The saturation field of the spin-1 Heisenberg chain with single-ion anisotropy and biquadratic exchange

Each site n ∈ ℤ has a spin Sₙ of length 1 (ħ = 1), and

H = H₀ − h Sᶻ_total, with H₀ = Σₙ [Sₙ·Sₙ₊₁ − 0.25 (Sᶻₙ)² − 0.5 (Sₙ·Sₙ₊₁)²].

Bracket h_sat, the least h at which the polarized state is a ground state.

Bounds and percentage ranges are rounded outwards (lower ends down, upper ends up). Excesses come from the printed numbers.

The polarized state has ⟨H₀⟩ = 1 − 0.25 × 1 − 0.5 × 1 = 0.25 per site. A magnon (one spin lowered by a step) of momentum k costs h + T(k), with T(k) = −1.75 + 2 cos k.

With u = cos k, h + T = h + 2u − 1.75. This is h + 0.25 at k = 0 and h − 3.75 at k = π. Over all k, the largest root in h occurs at k = π. Below it a magnon lowers the energy, so h_sat ≥ h₁ = 3.75, where h + T = 2(u + 1).

N magnons that change H₀ by E prove h_sat ≥ −E/N. A site named twice is lowered twice. On Bloch sums of the magnon pairs S₁S₁, S₁S₂, S₁S₃ and S₁S₄ with momentum 0, H₀ changes by [[−6, 3, 0, 0], [3, −3, 2, 0], [0, 2, −3.5, 2], [0, 0, 2, −3.5]], with lowest level at most −8.1781, so h_sat ≥ 4.0890, above h₁. Each row below limits the span from the first magnon to the last, in sites, which cramps the larger N.

N | greatest span | states | momentum | mean span | h_sat ≥ | above h₁?
2 | 48 | 49 | 0 | 0.6 | 4.1010 | yes
3 | 24 | 324 | π | 8.4 | 3.9839 | yes
4 | 12 | 430 | 0 | 7.2 | 4.0708 | yes
5 | 8 | 378 | π | 6.3 | 3.8761 | yes
6 | 6 | 216 | 0 | 5.3 | 3.5834 | no

The two magnons favour S₁S₁ (56%), S₁S₂ (30%) and S₁S₃ (9.4%), with the rest spread over other configurations.

From above, H is the sum of the translates of

K = S₁·S₂ − (1/8) [(Sᶻ₁)² + (Sᶻ₂)²] − (1/2) (S₁·S₂)² − h[(1/2) (Sᶻ₁ + Sᶻ₂)],

whose polarized state lies below all its states with 1, 2, 3 and 4 magnons beyond h ≈ 3.750, 4.420, 1.250 and 0.000, so h_sat ≤ 4.420. Longer runs of sites, and added terms that cancel between translates, give these upper bounds:

cluster | equal shares | best terms added | excess over 4.1010 | time
S₁S₂ | 4.420 | 4.420 | 7.8% | 0.03 s
S₁S₂S₃ | 5.018 | 4.271 | 4.1% | 0.04 s
S₁…S₄ | 4.959 | 4.198 | 2.4% | 0.06 s
S₁…S₅ | 4.852 | 4.157 | 1.4% | 0.2 s

So 4.1010 ≤ h_sat ≤ 4.157, which exceeds h₁ by 9.3 to 10.9%. The lower bound comes from the row with N = 2 and greatest span 48, and the upper from the row S₁…S₅, by separate certificates that are not printed.

With coupling g on (Sₙ·Sₙ₊₁)², and 2, 3 and 4 magnons kept within spans of only 32, 16 and 10 sites, which can understate or hide their binding:

g | h₁ | reached at | from 2 to 4 magnons | best upper bound on S₁…S₅
−0.25 | 3.75 | k = π | not needed | 3.7501
−0.75 | 3.75 | k = π | 4.6609 (N = 2) | 4.6971
−1 | 3.75 | k = π | 5.2537 (N = 2) | 5.2773
−1.5 | 3.75 | k = π | 6.4710 (N = 2) | 6.4829
−2 | 3.75 | k = π | 7.7041 (N = 2) | 7.7112